The monomer–dimer gas on a three-dimensional net with coordination 2, 5 and 7

The infinite net has sites A, B and C in each cell (r₁,r₂,r₃). The bonds are A–A(0,1,0), A–B, A–B(0,−1,0), A–C(0,0,−1), B–B(1,0,0), B–B(0,1,0), B–C and their translates, where a bare letter means cell 0. Dimers cover bonds, no two sharing a site, with activity z = 1/2. Bound the pressure p = lim (ln Z)/N per site.

Bounds are rounded outwards (lower ones down, upper ones up). Gaps and percentages come from the printed numbers.

By Heilmann–Lieb the matching polynomial's roots are real, with squares x ≤ 4(7 − 1) = 24. So p is the mean of g(x) = ½ ln(1 + (1/2)x), whose derivatives alternate in sign. By Godsil, ⟨xᵏ⟩ counts closed walks of length 2k on the tree of self-avoiding paths.

From A, the paths of 1, 2, … steps number 5, 21, 92, 404, 1688, and the closed walks of 2, 4, … steps 5, 5² + 2×4 + 2×6 + 1 = 46, 5³ + 2×5×21 + 2×4² + 2×6² + 1² + 92 = 532, then 6970 and 98718.
From B, the paths of 1, 2, … steps number 7, 33, 136, 542, 2180, and the closed walks of 2, 4, … steps 7, 7² + 2×4 + 4×6 + 1 = 82, 7³ + 2×7×33 + 2×4² + 4×6² + 1² + 136 = 1118, then 16414 and 251926.
From C, the paths of 1, 2, … steps number 2, 10, 52, 218, 894, and the closed walks of 2, 4, … steps 2, 2² + 4 + 6 = 14, 2³ + 2×2×10 + 4² + 6² + 52 = 152, then 1974 and 28100.
With two rings of 3 bonds per cell, the mean first departs from that on the tree of all non-reversing paths at k = 3: 1814/3 − 6×2/3 = 1802/3.

For k = 0, 1, …, the moments mₖ = ⟨xᵏ⟩ begin 1, 14/3, 142/3, 1802/3, 25358/3, 126248, 5879470/3, 93757160/3. The means of (24 − x)xᵏ begin 58/3, 194/3, 1606/3, 17890/3, 76616, 3210386/3.

A Gauss, Radau or Lobatto rule replaces the spectrum by a few weighted nodes with the same moments up to order K, fixing none, one or both ends of x's range as nodes. The others are the roots of a polynomial that is orthogonal under the weight which vanishes at those ends. The rule integrates a Hermite interpolant of g, whose remainder has one sign, so rules with a node at 0 give lower bounds and the others upper bounds.
K = 1: Lobatto gives (29/36) g(0) + (7/36) g(24), so p ≥ 0.249.
   Gauss gives g(14/3), so p ≤ 0.602.
K = 2: Radau gives (115/213) g(0) + (98/213) g(71/7), so p ≥ 0.414.
   Radau gives 0.9360 g(97/29) + (115/1797) g(24) ≈ 0.4600 + 0.0821, so p ≤ 0.543.
K = 3: Lobatto gives (771/1606) g(0) + 0.4969 g(803/97) + (211/9150) g(24) ≈ 0 + 0.4067 + 0.0296, so p ≥ 0.436.
   Gauss, from the roots of 115x² − 1709x + 2532, gives 0.7399 g(1.669) + 0.2601 g(13.19) ≈ 0.2245 + 0.2637, so p ≤ 0.489.
K = 4: Radau, from the roots of 633x² − 12391x + 44204, gives 0.3697 g(0) + 0.4626 g(4.692) + 0.1677 g(14.88) ≈ 0 + 0.279 + 0.179, so p ≥ 0.458.
   Radau, from the roots of 6939x² − 90757x + 111428, gives 0.6913 g(1.372) + 0.30026 g(11.71) + 0.0084665 g(24) ≈ 0.181 + 0.289 + 0.011, so p ≤ 0.481.
K = 5: Lobatto, from the roots of 222856x² − 3964793x + 12270947, gives 0.3401 g(0) + 0.45595 g(3.9897) + 0.20082 g(13.801) + 0.0031696 g(24) ≈ 0 + 0.25006 + 0.20754 + 0.00406, so p ≥ 0.4616.
   Gauss, from the roots of 98048x³ − 2390701x² + 13852467x − 10379164, gives 0.57833 g(0.8773) + 0.30612 g(7.573) + 0.11555 g(15.93) ≈ 0.1052 + 0.2397 + 0.1267, so p ≤ 0.4716.

Gaps are relative to the last row's midpoint, p ≈ 0.468, and K = 9 is skipped.
K | p ≥ | p ≤ | gap/p
6 | 0.4658 | 0.4703 | 0.96%
7 | 0.4664 | 0.4686 | 0.47%
8 | 0.46730 | 0.46825 | 0.20%
10 | 0.46761 | 0.46784 | 0.049%
11 | 0.46764 | 0.46775 | 0.024%
These rules and 11 exact moments took 1 s. The Mayer series begins 7/6 − 71/24 + 901/72 − 12679/192 ≈ −55.31, with growing terms. At K = 8, knowing only x ≤ 48 gives p ≤ 0.46839, and having no ceiling p ≤ 0.46853, which multiply the gap by 1.1 and 1.3.

The covered share of the sites is ρ = ⟨zx/(1 + zx)⟩. Its derivatives in x alternate too, and the rules without the top node are Padé approximants. These are the first few.
ρ ≤ 14z/(3 + 14z) = 0.7000
ρ ≥ 98z/(21 + 213z) ≥ 0.3843
ρ ≤ (1610z + 7596z²)/(345 + 5127z + 7596z²) ≤ 0.5625
ρ ≥ (8862z + 83588z²)/(1899 + 37173z + 132612z²) ≥ 0.4721
ρ ≤ (1372672z + 19546998z² + 31137492z³)/(294144 + 7172103z + 41557401z² + 31137492z³) ≤ 0.5212
K = 11 gives 0.50500 ≤ ρ ≤ 0.50581. The Bethe approximation, which ignores rings, gives p ≈ 0.46825, and that lies 0.11% of p above the upper bound.